Spin conditions in density-matrix bounds: sulfur tetrafluoride (SF₄) with S–F1 and S–F3 at 3.4 Å, (6e, 6o)

The model geometry is C2v, with these bond lengths in Å: S–F1, S–F3 1.69; S–F2, S–F4 1.62. Angles: F1–S–F2 89°, F2–S–F4 100°. From there S–F1 and S–F3 are set to 3.4 Å, the pieces moving rigidly. H is the Coulomb Hamiltonian of 6 electrons in the 6 natural orbitals of a CASSCF/6-31G solution, averaged equally over ³B₂ and ¹A₁, with 23 inner orbitals (10 a₁, 2 a₂, 5 b₁, 6 b₂) kept full. This finite model is defined by its integrals in double precision, and its lower bounds say nothing about the continuum.

Orbitals (C2v labels; main atomic weights):
1 (b₁): σ(S–F2, S–F4); F2/F4 2p 77%, S 3p 22%
2 (a₁): σ(S–F2, S–F4); F2/F4 2p 62%, S 3p 35%
3 (a₁), 4 (b₂): nonbonding; F1/F3 2p 100%
5 (a₁): σ*(S–F2, S–F4); S 3p 48%, F2/F4 2p 29%
6 (b₁): σ*(S–F2, S–F4); S 3p 61%, F2/F4 2p 22%, non-valence 13%

The determinant Φ with occupations |221100⟩ and unpaired spins up lies at −794.9257 hartree. E is H's lowest triplet eigenvalue, in millihartree (mEh) from there, and −E will be called the correlation energy. How much does each way of imposing the spin tighten the lower bound, and can the bounds order the triplet and the singlet of this H?

Energy bounds are rounded outwards (lower ones down, upper ones up). The gaps and percentages that follow come from the printed numbers, and are rounded up where marked ≤.

⟨H⟩ is linear in the one- and two-electron density matrices (the moments), so its minimum under conditions that every state obeys is a lower bound, here certified in interval arithmetic. The minimizing moments are called the optimum. With annihilators a, occupations n = a†a and their total N, ⟨B†B⟩ ≥ 0 for any linear combination B of monomials aa (D), a†a† (Q) or a†a (G). For aaa (T1) or a†aa (T2), the three-electron terms cancel in ⟨B†B + BB†⟩ ≥ 0. T2′ is ⟨B†B + CC†⟩ ≥ 0, where C is of type a†aa and B adds single annihilators to it.

Full CI (51 ³B₂ functions) gives a state Ψ with the leading weights |221100⟩ 0.959, |111111⟩ 0.019, |201120⟩ 0.0073, |021120⟩ 0.0055, |021102⟩ 0.0049, |201102⟩ 0.0033 and occupations 1.959, 1.959, 1.000, 1.000, 0.046, 0.037. Ψ proves E ≤ −59.535 and is numerically exact, so a lower bound's gap to that is its own slack. The lowest singlet (¹A₁, led by |222000⟩ 0.482, |220200⟩ 0.477) is at most −59.538, the lowest quintet (⁵B₂, led by |211110⟩ 0.711, |121101⟩ 0.265) is at most 415.6 and the lowest septet (⁷B₂, led by |111111⟩ 1.00) is at most 913.1.

With only ⟨X(N − 6)⟩ = 0, for X = 1 or a†a, every spin is admitted, so the singlet caps the bound at −59.538. ⟨X(S_z − 1)⟩ = 0 admits every S ≥ 1. ⟨S²⟩ = 2 on spin-averaged moments admits mixtures, such as 2/3 singlet and 1/3 quintet (2/3×0 + 1/3×6 = 2). Those trial states give 2/3×(−59.538) + 1/3×415.6 ≈ 98.8, which is above E, so this mixture does no harm. One can also fix ⟨S²⟩ together with any S_z of the triplet. In the top component, S_z = 1, which is Ψ's and has 4 ↑ and 2 ↓ electrons, ⟨S₋S₊⟩ = 2 − 1×2 = 0, so ⟨XS₊⟩ = 0 as well.

Lower bounds on E, with gaps over the correlation energy:
imposed | moments | DQG | DQG+T1 | DQG+T1+T2′ | seconds | ⟨S²⟩ at DQG
no spin | 135 | −60.118 (0.98%) | −59.568 (0.055%) | −59.539 (0.0067%) | 0.1/0.2/0.8 | 0.11
S², averaged | 135 | −60.108 (0.96%) | −59.559 (0.040%) | −59.536 (≤ 0.0017%) | 0.1/0.2/0.7 | 2.00
S_z = 1 alone | 314 | −59.889 (0.59%) | −59.555 (0.034%) | −59.536 (≤ 0.0017%) | 0.3/0.6/2.6 | 2.00
S², S_z = 0 | 314 | −60.108 (0.96%) | −59.559 (0.040%) | −59.536 (≤ 0.0017%) | 0.3/0.3/2.7 | 2.00
S², S_z = 1, S₊ | 314 | −59.889 (0.59%) | −59.555 (0.034%) | −59.536 (≤ 0.0017%) | 0.3/0.5/2.5 | 2.00

The top component closes 38% of the averaged DQG gap.

Even in the top component, the DQG optimum violates T1, for example on orbitals 1, 2 [σ(S–F2, S–F4)] and 5 [σ*(S–F2, S–F4)]. Take B₁ = a₅↓a₁↓a₁↑ and B₂ = a₅↓a₂↓a₂↑ (braces are anticommutators).
rounded mean of | Ψ | DQG
{B₁†, B₁} = n₁↑n₁↓n₅↓ + (1−n₁↑)(1−n₁↓)(1−n₅↓) = 1 − n₁↑ − n₁↓ − n₅↓ + n₁↑n₁↓ + n₁↑n₅↓ + n₁↓n₅↓ | 0.0122 | 0.0155
{B₂†, B₂} = n₂↑n₂↓n₅↓ + (1−n₂↑)(1−n₂↓)(1−n₅↓) | 0.0089 | 0.0083
{B₁†, B₂} = [n₅↓ + (1−n₅↓)]a†₁↑a†₁↓a₂↓a₂↑ = a†₁↑a†₁↓a₂↓a₂↑ | 0.0104 | 0.0119
In the last column the cross term's size exceeds the Cauchy–Schwarz limit √(0.0155×0.0083) = 0.0113. For B = 2B₁ − 3B₂, ⟨B†B + BB†⟩ = 4×0.0155 + 9×0.0083 − 12×0.0119 = −0.0061, against 0.0041 in Ψ. Alone, this 2×2 block gives E ≥ −59.836, closing 15% of the gap.

There too, the DQG optimum violates T2, for example on orbitals 1, 2 [σ(S–F2, S–F4)] and 5, 6 [σ*(S–F2, S–F4)]. Take B₁ = a†₂↑a₅↑a₁↓ and B₂ = a†₁↑a₆↑a₁↓.
rounded mean of | Ψ | DQG
{B₁†, B₁} = n₁↓(1−n₂↑)n₅↑ + (1−n₁↓)n₂↑(1−n₅↑) = n₂↑ − n₁↓n₂↑ + n₁↓n₅↑ − n₂↑n₅↑ | 0.0122 | 0.0155
{B₂†, B₂} = (1−n₁↑)n₁↓n₆↑ + n₁↑(1−n₁↓)(1−n₆↑) | 0.0098 | 0.0079
{B₁†, B₂} = −[n₁↓ + (1−n₁↓)]a†₁↑a†₅↑a₆↑a₂↑ = −a†₁↑a†₅↑a₆↑a₂↑ | 0.0109 | 0.0117
In the last column the cross term's size exceeds the Cauchy–Schwarz limit √(0.0155×0.0079) = 0.0111. For B = 2B₁ − 3B₂, ⟨B†B + BB†⟩ = 4×0.0155 + 9×0.0079 − 12×0.0117 = −0.0073, against 0.0062 in Ψ. Alone, this 2×2 block gives E ≥ −59.866, closing 6.5% of the gap.

With averaged moments, the DQG optimum violates T1, for example on orbitals 1 [σ(S–F2, S–F4)] and 3 [nonbonding]. For B = a₃↓a₃↑a₁↑, {B†, B} = n₁↑n₃↑n₃↓ + (1−n₁↑)(1−n₃↑)(1−n₃↓) = 1 − n₁↑ − n₃↑ − n₃↓ + n₁↑n₃↑ + n₁↑n₃↓ + n₃↑n₃↓ has the rounded mean 0.000 in the averaged Ψ, but −0.006 in that optimum.

The singlet is bounded with averaged moments and ⟨S²⟩ = 0. With the top component's bounds and the two trial energies, that encloses its height above the triplet.
conditions | singlet ≥ | at least | at most
DQG | −60.116 | −60.116 − (−59.535) = −0.581 | −59.538 − (−59.889) = 0.351
DQG+T1 | −59.567 | −59.567 − (−59.535) = −0.032 | −59.538 − (−59.555) = 0.017
DQG+T1+T2′ | −59.539 | −59.539 − (−59.535) = −0.004 | −59.538 − (−59.536) = −0.002
DQG+T1+T2′ proves that the singlet is the lower of the two in these orbitals, and the last rung pins the splitting to a width of 0.002, or 67% of the trial energies' difference.